Building the Kantorovich potential of three electrons on 6 sites of a square lattice

A finite lattice model has three electrons, at most one per site. The sites are A (0,0), B (0,1), C (1,1), D (1,2), E (1,3), F (2,3):

  A
  B C
    D
    E F

The softened Coulomb pair energy 180/(r + 1) is rounded to w = 90, 75, 60, 56, 47, 43, 39 at squared distances r² = 1, 2, 4, 5, 8, 10, 13. The mean occupations are ρ = A 0.3, B 0.3, C 0.3, D 0.6, E 0.9, F 0.6. A plan is a mixture of configurations (lists of occupied sites) with these means, and V is the least mean repulsion of any plan. No quantum state with these occupations has less.

The pair energies are
   B  C  D  E  F
A 90 75 56 43 39
B    90 75 56 47
C       90 60 56
D          90 75
E             90

Given any potential u on the sites, call a configuration's repulsion minus its sum of u its net energy. If c is the lowest of the 20 net energies, averaging gives V ≥ c + Σ u_i ρ_i. Start from u = 0. The lowest configurations are ACF, ADF, so V ≥ c = 75 + 39 + 56 = 170.

If every lowest configuration has at most k electrons in a set S, but ρ(S) > k, raising u on S by δ gains δ(ρ(S) − k), until a fuller configuration ties. Each step scans many sets for an S with a large gain. It lists the configurations that are lowest, then one that ties with them soonest and its present net energy.
1. S = BCDEF has ρ = 2.7 but gets 2 from ACF, ADF. BCF has 3 there, at 193, so δ = 23. Now u = (0, 23, 23, 23, 23, 23), c = 124, V ≥ 186.1.
2. S = DE has ρ = 1.5 but gets at most 1 from ACF, ADF, BCF, BEF. ADE has 2 there, at 189 − 23 − 23 = 143, so δ = 19. Now u = (0, 23, 23, 42, 42, 23), c = 105, V ≥ 195.6.
3. S = CDEF has ρ = 2.4 but gets 2 from ADE, ADF, BEF. CEF has 3 there, at 206 − 23 − 42 − 23 = 118, so δ = 13. Now u = (0, 23, 36, 55, 55, 36), c = 79, V ≥ 200.8.
4. S = DEF has ρ = 2.1 but gets 2 from ADE, ADF, BEF, CEF. DEF has 3 there, at 255 − 55 − 55 − 36 = 109, so δ = 30. Now u = (0, 23, 36, 85, 85, 66), c = 19, V ≥ 203.8.
5. S = BCDE has ρ = 2.1 but gets at most 2 from ADE, ADF, BEF, CEF, DEF. BDE has 3 there, at 221 − 23 − 85 − 85 = 28, so δ = 9. Now u = (0, 32, 45, 94, 94, 66), c = 1, V ≥ 204.7.
6. S = ABCDF has ρ = 2.1 but gets 2 from ADE, BDE, BEF, CEF, DEF. BDF has 3 there, at 197 − 32 − 94 − 66 = 5, so δ = 4. Now u = (4, 36, 49, 98, 94, 70), c = −7, V ≥ 205.1.

The lowest configurations can now be mixed into ρ, and such a plan attains the bound:
probability | configuration | repulsion | sum of u
0.3 | ADE | 56 + 43 + 90 = 189 | 196
0.3 | CEF | 60 + 56 + 90 = 206 | 213
0.1 | BDE | 75 + 56 + 90 = 221 | 228
0.1 | BDF | 75 + 47 + 75 = 197 | 204
0.1 | BEF | 56 + 47 + 90 = 193 | 200
0.1 | DEF | 90 + 75 + 90 = 255 | 262
Hence V = 0.3·189 + 0.3·206 + 0.1·221 + 0.1·197 + 0.1·193 + 0.1·255 = 205.1, which is 50.32 below the mean field, Σ_{i<j} w_ij ρ_i ρ_j = 255.42. Relative to that 50.32, the gap was 70% initially, 38% after step 1, 8.5% after step 3 and 0.79% after step 5.

A state with this density exceeds V by its mean net energy above c. The next configurations are ADF (5 above), CDE (6 above), AEF (11 above), CDF (11 above), BCE (34 above) and ACE (38 above). So any state with this density, quantum or classical, whose repulsion is at most 205.6 has at least 90% of its probability on the six lowest ones.